Anharmonic zero-point energy of OBr₂

In dimensionless normal coordinates q ∈ ℝ³, without rotational and Coriolis terms, model OBr₂ by H = Σωᵢ(pᵢ² + qᵢ²)/2 + V₃ + V₄ + 0.005Σqᵢ⁶, with pᵢ = −i∂ᵢ. In cm⁻¹, ω₁ = 611 (O–Br stretch), ω₂ = 538 (O–Br stretch) and ω₃ = 180 (bend), and

V₃ = −78q₁²q₂ − 18q₁²q₃ − 8.3q₂³ − 17q₂²q₃ − 2.1q₃³,
V₄ = 0.66q₁⁴ + 8.5q₁²q₂² + 4.3q₁²q₂q₃ − 1.2q₁²q₃² − 0.31q₂⁴ + 0.059q₂²q₃² + 0.083q₃⁴.

These are the leading terms, rounded, of a fit to B3LYP/def2-TZVPP gradients, and the sextic wall is added by hand. Bound the lowest eigenvalue E. All claims are about this model, not about experiment.

Bounds, including any figure marked "at least", are rounded outwards (lower ones down, upper ones up), and the threshold for t is rounded up. Widths and percentages come from the printed numbers.

The wall is needed. Without it, the potential along q = t(0, 1, 0) is 269t² − 8.3t³ − 0.31t⁴, negative beyond t = 19.0, so a wave packet moved out there has arbitrarily low energy.

The harmonic ground state has energy 664.5, plus ¾(0.66 − 0.31 + 0.083) + ¼(8.5 − 1.2 + 0.059) = 2.1645 from V₄ and 0.028125 from the wall. So E ≤ 666.692625. At second order, V₃'s mean slopes lower this by 51.45²/1076 + 20.65²/360 = 3.645, and its three-quantum states by 1.018 (0.864 from q₁²q₂). The result, 662.030, is no bound.

For polynomials Wᵢ(q), ‖(∂ᵢ + Wᵢ)ψ‖² ≥ 0 says that pᵢ² ≥ ∂ᵢWᵢ − Wᵢ². So E ≥ L if the potential plus Σωᵢ(∂ᵢWᵢ − Wᵢ²)/2 − L is a sum of squares. A semidefinite program finds W and Gram matrices of sizes 13 and 7, which are then made exact and checked. The slack is the distance from L to the best upper bound, 662.074, relative to the 4.62 by which the harmonic state lies above that.

terms in Wᵢ | coefficients | L | slack | time
linear | 7 | 497.6 | 3560% | 100 ms
linear, and qᵢ², qᵢ³ | 12 | 577.2 | 1840% | 100 ms
any quadratic (without qᵢ³) | 17 | 642.1 | 432% | 100 ms
cubic in qᵢ and one other mode | 30 | 661.29 | 17% | 100 ms
any cubic | 33 | 661.37 | 15% | 100 ms

Ritz's method gives E ≤ 663.08 with up to 2 quanta (10 states), 662.078 with up to 4 quanta (35 states), 662.075 with up to 6 quanta (84 states) and 662.074 with up to 14 quanta (680 states).

The last certificate's largest terms are

W₁ ≈ q₁ − 0.101q₁q₂ − 0.024q₁q₃ + 0.002q₁q₂² − 0.001q₁q₃²
W₂ ≈ 0.999q₂ − 0.074 − 0.029q₁² − 0.024q₂q₃ − 0.015q₂²
W₃ ≈ 0.998q₃ − 0.088 − 0.023q₂² − 0.019q₁² − 0.012q₃²

To first order, −78q₁²q₂ calls for 2·(−78)/1760 = −0.089 as the coefficient of q₁q₂ in W₁; the optimum has −0.10. The dual program is a relaxation: it minimizes the energy over moments of q that obey just these inequalities. The next table gives the fall in L when one Wᵢ alone is kept linear, and uncertified moments for linear W / cubic W / the best Ritz state.

mode | loss | ⟨q⟩ | ⟨q²⟩ | ⟨q⁴⟩
1 (611) | 57 | 0 | 0.651 / 0.507 / 0.507 | 42.69 / 0.55 / 0.77
2 (538) | 50 | 0.034 / 0.096 / 0.096 | 0.666 / 0.514 / 0.513 | 55.64 / 0.66 / 0.79
3 (180) | 2.8 | 0.106 / 0.116 / 0.116 | 1.043 / 0.517 / 0.517 | 60.01 / 0.80 / 0.80

Of the first row's slack, the second row (one-mode terms) removes 48%, and the fourth (those and pairs of modes) 99.52%. For this model of OBr₂, 661.37 ≤ E ≤ 662.074, a width of 0.11% of E. The harmonic value 664.5 is too high by at least 2.4, and the second-order one is not excluded. With the wall raised from 0.005, the same methods give [661.70, 662.14] (width 0.44) at 0.015 and [662.05, 662.35] (width 0.30) at 0.05.

Gaps and ratios use the printed bounds unless stated. Intermediate decimals and uncertified values are each rounded from full precision. The final lower bound is the row 'any cubic', and needs its whole certificate, not just the terms printed.